The order of the low levels of two electrons on charges 3/2, 3/2, 3/2, 3/2 and 1 (centred tetrahedron, R = 1.5 bohr)

Two electrons move in the continuum around fixed point charges: X(2), X(3), X(4) and X(5) form a regular tetrahedron, at a distance R from X(1) at its centre, where R = 1.5. In atomic units Ĥ = h₁ + h₂ + 1/r₁₂, with h = −∇²/2 − (3/2)/r_X(1) − (3/2)/r_X(2) − (3/2)/r_X(3) − (3/2)/r_X(4) − 1/r_X(5). Energies omit the Coulomb energy among the centres, (3/2)/1.5 + 3·(9/4)/1.5 + 3·(3/2)/2.4495 + 3·(9/4)/2.4495 ≈ 10.093. The point group is C3v, with X(1) at (0, 0, 0.11), X(2) at (0.71, 1.22, −0.39) and X(5) at (0, 0, 1.61) and the others placed by symmetry. Levels are numbered 1¹A₁, 2¹A₁, … in each sector. How much of their order can be proved?

Bounds are rounded outwards (lower ones down, upper ones up). Gaps come from the printed numbers.

The states of h below −1.22 are counted by the eigenvalues above 1 of its Birman–Schwinger kernel. Expanding that in 1425 Sturmians, with a bound on the rest, shows that eigenvalue number 27 is at most 0.962, so there are only 26: 9×a₁ + 8×e + a₂. Gaussian orbitals |i⟩ approximate those, and e + a₁ more allow for correlation. Bounds on their residuals prove h ≥ Σ eᵢ|i⟩⟨i| − 1.22(1 − P), where P projects on all 29. These are the main ones used below, with their radius about the centre of charge, their mean inverse distance from each kind of centre (which shows where they sit) and their e:

orbital | √⟨r²⟩ | ⟨1/r_X(1)⟩ | ⟨1/r_X(2)⟩ | ⟨1/r_X(5)⟩ | e
1a₁ | 1.02 | 1.56 | 0.71 | 0.62 | −4.790
1e | 1.58 | 0.73 | 0.85 | 0.45 | −3.630
2a₁ | 1.61 | 0.85 | 0.64 | 0.84 | −3.320
3a₁ | 1.84 | 0.99 | 0.59 | 0.73 | −2.855
2e | 2.0 | 0.62 | 0.58 | 0.48 | −2.394
4a₁ | 2.0 | 0.58 | 0.52 | 0.65 | −2.327
3e | 2.2 | 0.54 | 0.49 | 0.49 | −2.135

Without repulsion a configuration has its bare energy, the sum of its e. A state with an electron outside P is only known to lie above −4.790 − 1.22 = −6.010, a ceiling on every bound from these orbitals. Bazley's projection restores part of the repulsion: by Cauchy–Schwarz, 1/r₁₂ is at least the operator that is (Q r₁₂ Q)⁻¹ on a set Q of configurations and 0 elsewhere, so that replacement lowers every level. Here Q holds all 841 products, and the true Ĥ in the same space gives upper bounds (37 s). Each gap is relative to the level's distance below the one-electron ion at −4.789.

level | leading configuration (uncertified) | its bare energy | lower | upper | gap
1¹A₁ | (1a₁)² 95% | −4.790 − 4.790 = −9.580 | −8.729 | −8.665 | 1.7%
1³E | 1a₁ 1e 99% | −4.790 − 3.630 = −8.420 | −7.872 | −7.851 | 0.69%
1¹E | 1a₁ 1e 95% | −4.790 − 3.630 = −8.420 | −7.727 | −7.667 | 2.1%
1³A₁ | 1a₁ 2a₁ 99% | −4.790 − 3.320 = −8.110 | −7.555 | −7.530 | 0.91%
2¹A₁ | 1a₁ 2a₁ 92% | −4.790 − 3.320 = −8.110 | −7.426 | −7.362 | 2.5%
2³A₁ | 1a₁ 3a₁ 98% | −4.790 − 2.855 = −7.645 | −7.120 | −7.087 | 1.4%
3¹A₁ | 1a₁ 3a₁ 85% | −4.790 − 2.855 = −7.645 | −6.999 | −6.877 | 5.8%
1³A₂ | (1e)² 99% | −3.630 − 3.630 = −7.260 | −6.802 | −6.785 | 0.85%
2¹E | (1e)² 61% | −3.630 − 3.630 = −7.260 | −6.744 | −6.714 | 1.6%
2³E | 1a₁ 2e 97% | −4.790 − 2.394 = −7.184 | −6.675 | −6.651 | 1.3%
4¹A₁ | 1a₁ 4a₁ 77% | −4.790 − 2.327 = −7.117 | −6.629 | −6.601 | 1.5%
3³A₁ | 1a₁ 4a₁ 97% | −4.790 − 2.327 = −7.117 | −6.626 | −6.602 | 1.3%
3¹E | 1a₁ 2e 59% | −4.790 − 2.394 = −7.184 | −6.623 | −6.589 | 1.9%
5¹A₁ | (1e)² 66% | −3.630 − 3.630 = −7.260 | −6.517 | −6.433 | 5.1%
3³E | 1e 2a₁ 90% | −3.630 − 3.320 = −6.950 | −6.480 | −6.459 | 1.3%
4¹E | 1a₁ 3e 76% | −4.790 − 2.135 = −6.925 | −6.466 | −6.428 | 2.3%
4³E | 1a₁ 3e 89% | −4.790 − 2.135 = −6.925 | −6.464 | −6.436 | 1.7%
5¹E | 1e 2a₁ 61% | −3.630 − 3.320 = −6.950 | −6.332 | −6.270 | 4.2%

The same calculation puts every other level at −6.251 or above, so exactly 5·1 + 5·2 + 4·3 + 4·6 = 51 states lie lower, counting each level's spin and spatial degeneracy. The proved order is 1¹A₁ < 1³E < 1¹E < 1³A₁ < 2¹A₁ < 2³A₁ < 3¹A₁ < 1³A₂ < 2¹E < 2³E < {4¹A₁, 3³A₁, 3¹E} < {5¹A₁, 3³E, 4¹E, 4³E} < 5¹E, with overlapping enclosures in braces. Repulsion puts 3³A₁ below 5¹A₁, although 1a₁ 4a₁ starts 0.143 above (1e)².

Separate Temple–Lehmann bounds with correlated Gaussians narrow 1¹A₁ to [−8.675355, −8.675250], 1³E to [−7.854263, −7.853973], 1¹E to [−7.680132, −7.679638], 1³A₁ to [−7.5356, −7.5338], 2³A₁ to [−7.0956, −7.0929] and 3³A₁ to [−6.6145, −6.6065].

Where one configuration makes up at least half of both a triplet and a singlet of the same symmetry, the best of these enclosures test Hund's rule. The means are those of the pure configuration in each spin:

configuration | levels | ⟨r₁₂⟩ | ⟨1/r₁₂⟩ | singlet − triplet | lower level
1a₁ 1e | 1³E, 1¹E | 1.95, 1.56 | 0.583, 0.820 | [0.173841, 0.174625] | triplet
1a₁ 2a₁ | 1³A₁, 2¹A₁ | 1.92, 1.61 | 0.596, 0.821 | [0.1078, 0.1736] | triplet
1a₁ 3a₁ | 2³A₁, 3¹A₁ | 2.00, 1.86 | 0.573, 0.818 | [0.0939, 0.2186] | triplet
1a₁ 2e | 2³E, 3¹E | 2.09, 2.02 | 0.554, 0.630 | [0.028, 0.086] | triplet
1a₁ 4a₁ | 3³A₁, 4¹A₁ | 2.16, 2.11 | 0.532, 0.590 | [−0.0225, 0.0135] | undecided
1e 2a₁ | 3³E, 5¹E | 2.26, 2.00 | 0.503, 0.665 | [0.127, 0.210] | triplet
1a₁ 3e | 4³E, 4¹E | 2.28, 2.26 | 0.505, 0.542 | [−0.030, 0.036] | undecided